The one-dimensional soft-Coulomb model of He

Two electrons on a continuous line repel by w(r) = 1/√(r² + 0.25), in atomic units. A nucleus of charge 2 attracts each with v(x) = −2/√(x² + 0.25). E is the lowest singlet, and E′ the lowest triplet.

Bounds, including those on v, orbital energies and Onsager's cost, are rounded outwards (lower ones down, upper ones up). Gaps and the percentage recovered come from the printed numbers.

Cutting the line at ±11 with Neumann conditions can only lower E, and v ≥ −0.182 outside. With one or two electrons out there, their repulsion dropped and the rest bounded as below, the energy is at least −2.680 − 0.182 = −2.862 or −2 × 0.182 = −0.364. So a lower bound for |x| < 11 holds on the whole line, up to −2.862.

At the nucleus, v(0) = −4. Inside the cuts, orbitals 1 to 7 have energies of at least −2.680, −1.100, −0.606, −0.371, −0.260, −0.198, −0.139. Dropping w gives E ≥ −2 × 2.680 = −5.360.

Onsager: w is positive definite, so the two electrons with countercharge 1.3 at 0 have energy ≥ 0, self-terms included. In place of their repulsion, v becomes −0.7/√(x² + 0.25), at a cost of ½(2 + 1.3²)w(0) ≤ 3.690. The new levels inside the cuts give E ≥ −2 × 0.761 − 3.690 = −5.212, recovering 11% of w's effect (about 1.32).

A preliminary trial state gives E ≤ −4.03. Bazley's inequality w ≥ P[P(w + c)⁻¹P]⁻¹P − c holds for any projection P and shift c > 0. If P keeps the orbital products with energy under the cutoff −4.03 + c, all others stay at or above −4.03, and a finite matrix gives the bound. For the orbitals (1,1) alone, ⟨w⟩ ≈ 1.382 would become 1/0.5073 − 0.7 ≈ 1.271 at c = 0.7. The cutoff −3.33 keeps (1,1) and (1,2), where 1/(w + 0.7) ≈ [[0.507, 0], [0, 0.618]]. From unrounded entries and orbital energies, H becomes [[−4.08701, 0], [0, −2.86018]], which gives −4.088. The best trial state's main configurations in the first eight orbitals have these uncertified weights.
orbitals | energy | in that matrix's lowest state | in the best trial state (hard-wall orbitals)
(1,1) | −2 × 2.680 = −5.360 | 1.0000 | 0.9710
(1,3) | −2.680 − 0.606 = −3.286 | left out | 0.0158
(2,2) | −2 × 1.100 = −2.200 | left out | 0.0048
(1,5) | −2.680 − 0.260 = −2.940 | left out | 0.0019
(1,7) | −2.680 − 0.139 = −2.819 | left out | 0.0014
all others | – | under 0.0005 | 0.0051

Rayleigh–Ritz with walls at ±11 gives upper bounds, and gaps are relative to w's effect, 1.32.
c | cutoff | Neumann states | lower | upper | gap | time
0.7 | −3.33 | 2 | −4.09 | −3.97 | 9.1% | 30 ms
1.5 | −2.53 | 9 | −4.061 | −4.008 | 4.0% | 40 ms
3 | −1.03 | 23 | −4.048 | −4.031 | 1.3% | 50 ms
5 | 0.97 | 103 | −4.0434 | −4.0378 | 0.42% | 70 ms
10 | 5.97 | 306 | −4.0417 | −4.0406 | 0.083% | 0.17 s
30 | 25.97 | 1099 | −4.041393 | −4.041363 | 0.0023% | 1.9 s
At the fixed cutoff 5.97, c = 0.5 gives −4.04805, c = 5 gives −4.04254, c = 10 gives −4.04170 and c = 11 gives only the omitted states' 5.97 − 11 = −5.03. Altogether −4.041393 ≤ E ≤ −4.041363.

The same method encloses the other state.
state | bound without w (inside the cuts) | main orbitals and weight | lower | upper | minus E
lowest triplet | −3.780 | (1,2), 92% | −3.1094647 | −3.1094557 | [0.9318983, 0.9319373]

Heavier nuclei give:
nuclear charge | E | E′ − E
3 | [−7.13294, −7.13275] | [1.63471, 1.63498]
4 | [−10.37675, −10.37652] | [2.26578, 2.26614]
6 | [−17.11521, −17.11513] | [3.37539, 3.37569]